Inner projections for two particles on a sphere around a magnetic monopole, with dipolar repulsion

Two charged particles on a sphere that is pierced evenly by six flux quanta have H = ½(π₁² + π₂²) + V, with V = 10/r³ along the chord r, for unit radius. The π are kinetic momenta, every Landau level is kept, and there is no Zeeman term. E is the second level with total angular momentum 0, whose states are spatially symmetric.

Bounds are rounded outwards (lower ones down, upper ones up). Gaps come from the printed numbers.

Write the state as f(r) times the free state in the lowest Landau level. On f, H = 3 + K + V, and means ⟨…⟩ have the weight r¹³ on [0, 2]. Here Krᵏ = ¼k(k + 14) rᵏ − k(k + 12) rᵏ⁻², so Kr = −13/r + (15/4)r and Kr² = −28 + 8r². Its levels are 0, 8, 18, 30, … ⟨Krᵏ⟩ = 0 and ⟨r⟩ = 28/15 give ⟨r⁻¹⟩ = 7/13, ⟨r²⟩ = 7/2, ⟨r³⟩ = 112/17, ⟨r⁴⟩ = 112/9, ⟨r⁵⟩ = 448/19, ⟨r⁶⟩ = 224/5 and ⟨r⁷⟩ = 256/3.

Schwarz's inequality gives V ≥ |g⟩⟨g|/⟨g²/V⟩ for any g. Choosing g = (K − ε)f makes this weaker repulsion solvable: it lifts as many of K's levels above ε as the quadratic form G = ⟨fg⟩ + ⟨g²/V⟩ has negative directions. Try f = 1 − (2/7)r², with Kf = 8 − (16/7)r² and 1/V = r³/10:
⟨f²⟩ = ⟨1 − (4/7)r² + (4/49)r⁴⟩ = 1 − 2 + 64/63 = 1/63
⟨r³f²⟩ = ⟨r³ − (4/7)r⁵ + (4/49)r⁷⟩ = 112/17 − 256/19 + 1024/147 = 3824/47481.
So G = (1912/237405)(ε − 8)² − (1/63)(ε − 8), negative from 8.000 to 9.971. Hence E − 3 ≥ 9.970.

At ε = 10.297, one of two levels must be lifted:
f = 1 − 3.98r + 1.8329r²
g = 51.74/r − 61.6182 + 26.05706r − 4.2101713r²
⟨fg⟩ ≈ −0.2198322
⟨g²/V⟩ ≈ 0.2198233.
G ≈ −0.0000089 < 0, so E − 3 ≥ 10.297. Bazley's projection on 2, 3, 4, 8 and 16 of K's eigenfunctions gives 10.072, 10.276, 10.2947, 10.2973565 and 10.297360668.

Building f from the first n of 1, r, r², …, with Rayleigh–Ritz in the same, encloses E − 3. Gaps are relative to V's shift of this level, about 2.30.
n | lower | upper | gap | time
3 | 10.29711 | 10.29740 | 0.013% | 10 ms
4 | 10.2973547 | 10.2973616 | 0.00030% | 10 ms
6 | 10.297360614 | 10.297360686 | 3.1×10⁻⁶% | 20 ms
So, with Bazley's lower bound, 13.297360668 ≤ E ≤ 13.297360686.